Grand potential of free fermions on the edge-decorated triangular lattice at T = 1/2

The infinite edge-decorated triangular lattice has sites A, B, C and D in each cell (r₁,r₂). The bonds are A–B, A–B(−1,0), B–C, B–C(1,−1), B–D, B–D(0,−1) and their translates, where a bare letter means cell 0. Spinless fermions hop with the one-particle matrix h, whose elements are −1 on every bond, at zero chemical potential. With Boltzmann's constant 1, bound W = −T ln 2 − Ω, where Ω is the grand potential per site.

Bounds are rounded outwards (lower ones down, upper ones up), and the gaps between them come from the printed numbers.

Over h's eigenvalues ε, Ω = ⟨ε⟩/2 − T⟨ln 2cosh(ε/2T)⟩. So W is the mean of g(x) = (1/2) ln cosh(√x) over the spectrum of x = h². As a sum of T ln(1 + x/ν²) over Matsubara frequencies ν, g has derivatives of alternating sign. The absolute entries of h map the site weights (4, 7, 4, 4) to (14, 24, 14, 14), at most 7/2 times as much, so x ≤ 49/4.

Summing the squares in a row of hᵏ gives the diagonal of h²ᵏ.
At A, C and D, h²: 2×1² = 2; h⁴: 2² + 10×1² = 14; h⁶: 2×7² + 2×2² + 6×1² = 112; h⁸: 14² + 4×9² + 6×8² + 4×3² + 8×2² + 18×1² = 990.
At B, h²: 6×1² = 6; h⁴: 6² + 6×1² = 42; h⁶: 6×7² + 6×2² + 18×1² = 336; h⁸: 42² + 6×14² + 6×2² + 6×1² = 2970.

For k = 0, 1, …, the moments mₖ = ⟨xᵏ⟩ begin 1, 3, 21, 168, 1485, 14058, 139368, 1426176. The means of (49/4 − x)xᵏ begin 37/4, 63/4, 357/4, 573, 16533/4, 65685/2.

A Gauss, Radau or Lobatto rule replaces the spectrum by a few weighted nodes with the same moments up to order K, fixing none, one or both ends of x's range as nodes. The others are the roots of a polynomial that is orthogonal under the weight which vanishes at those ends. The rule integrates a Hermite interpolant of g, whose remainder has one sign, so rules with a node at 0 give lower bounds and the others upper bounds.
K = 1: Lobatto gives (37/49) g(0) + (12/49) g(49/4), so W ≥ 0.343.
   Gauss gives g(3), so W ≤ 0.535.
K = 2: Radau gives (4/7) g(0) + (3/7) g(7), so W ≥ 0.419.
   Radau gives 0.8770 g(63/37) + (192/1561) g(49/4) ≈ 0.2994 + 0.1727, so W ≤ 0.473.
K = 3: Lobatto gives (440/833) g(0) + (567/1343) g(17/3) + (192/3871) g(49/4) ≈ 0 + 0.3580 + 0.0696, so W ≥ 0.427.
   Gauss, from the roots of 4x² − 35x + 21, gives 0.6845 g((35 − √889)/8) + 0.3155 g((35 + √889)/8) ≈ 0.101 + 0.340, so W ≤ 0.441.
K = 4: Radau, from the roots of 7x² − 103x + 329, gives (167/329) g(0) + 0.36282 g(4.6874) + 0.129585 g(10.0269) ≈ 0 + 0.26939 + 0.16037, so W ≥ 0.4297.
   Radau, from the roots of 3080x² − 20771x + 5649, gives 0.5954 g(0.2839) + 0.3670 g(6.460) + 0.037564 g(49/4) ≈ 0.04040 + 0.34033 + 0.05274, so W ≤ 0.4335.
K = 5: Lobatto, from the roots of 1883x² − 24815x + 72113, gives 0.5029 g(0) + 0.323378 g(4.32627) + 0.155081 g(8.85217) + 0.018627 g(49/4) ≈ 0 + 0.226738 + 0.177158 + 0.026150, so W ≥ 0.43004.
   Gauss, from the roots of 167x³ − 2595x² + 9054x − 723, gives 0.5335 g(0.08176) + 0.35784 g(5.1249) + 0.10864 g(10.332) ≈ 0.01076 + 0.28295 + 0.13704, so W ≤ 0.43075.
K = 6: Radau, from the roots of 241x³ − 5389x² + 37258x − 78317, gives 0.5008 g(0) + 0.27195 g(4.0150) + 0.16279 g(7.3826) + 0.064425 g(10.963) ≈ 0 + 0.18066 + 0.16509 + 0.08437, so W ≥ 0.43012.
   Radau, from the roots of 1777067x³ − 24720055x² + 76830406x − 2386311, gives 0.51492 g(0.031375) + 0.334954 g(4.62460) + 0.134938 g(9.25461) + 0.015185 g(49/4) ≈ 0.004018 + 0.246326 + 0.158638 + 0.021318, so W ≤ 0.43030.

Gaps are relative to the last row's midpoint, W ≈ 0.430, and K = 9 is skipped.
K | W ≥ | W ≤ | gap/W
6 | 0.43012 | 0.43030 | 0.042%
7 | 0.430136 | 0.430169 | 0.0077%
8 | 0.4301399 | 0.4301483 | 0.0020%
10 | 0.43014066 | 0.43014111 | 0.00010%
11 | 0.430140697 | 0.430140783 | 2.0×10⁻⁵%
These rules and 20 exact moments took 0.1 s. The high-temperature series begins 3/4 − 7/8 + 28/15 − 561/112 ≈ −3.267, with growing terms. Over a range of T, K = 8 gives:
T | W ≥ | W ≤
2 | 0.175393 | 0.175394
1 | 0.301400 | 0.301401
1/2 | 0.430139 | 0.430149
1/4 | 0.51388 | 0.51406
1/8 | 0.55717 | 0.55802

Now reverse the hopping's sign on the bond B–C and its translates.
At A, C and D, h²: 2×1² = 2; h⁴: 2² + 10×1² = 14; h⁶: 2×7² + 6×1² = 104.
At B, h²: 6×1² = 6; h⁴: 6² + 6×1² = 42; h⁶: 6×7² + 18×1² = 312.
The moments become 1, 3, 21, 156, 1197, 9378, …, first differing at m₃. With the same K for both models, it takes K = 4 to prove that this raises Ω, by W ≤ 0.4277 against the old bound, W ≥ 0.4297.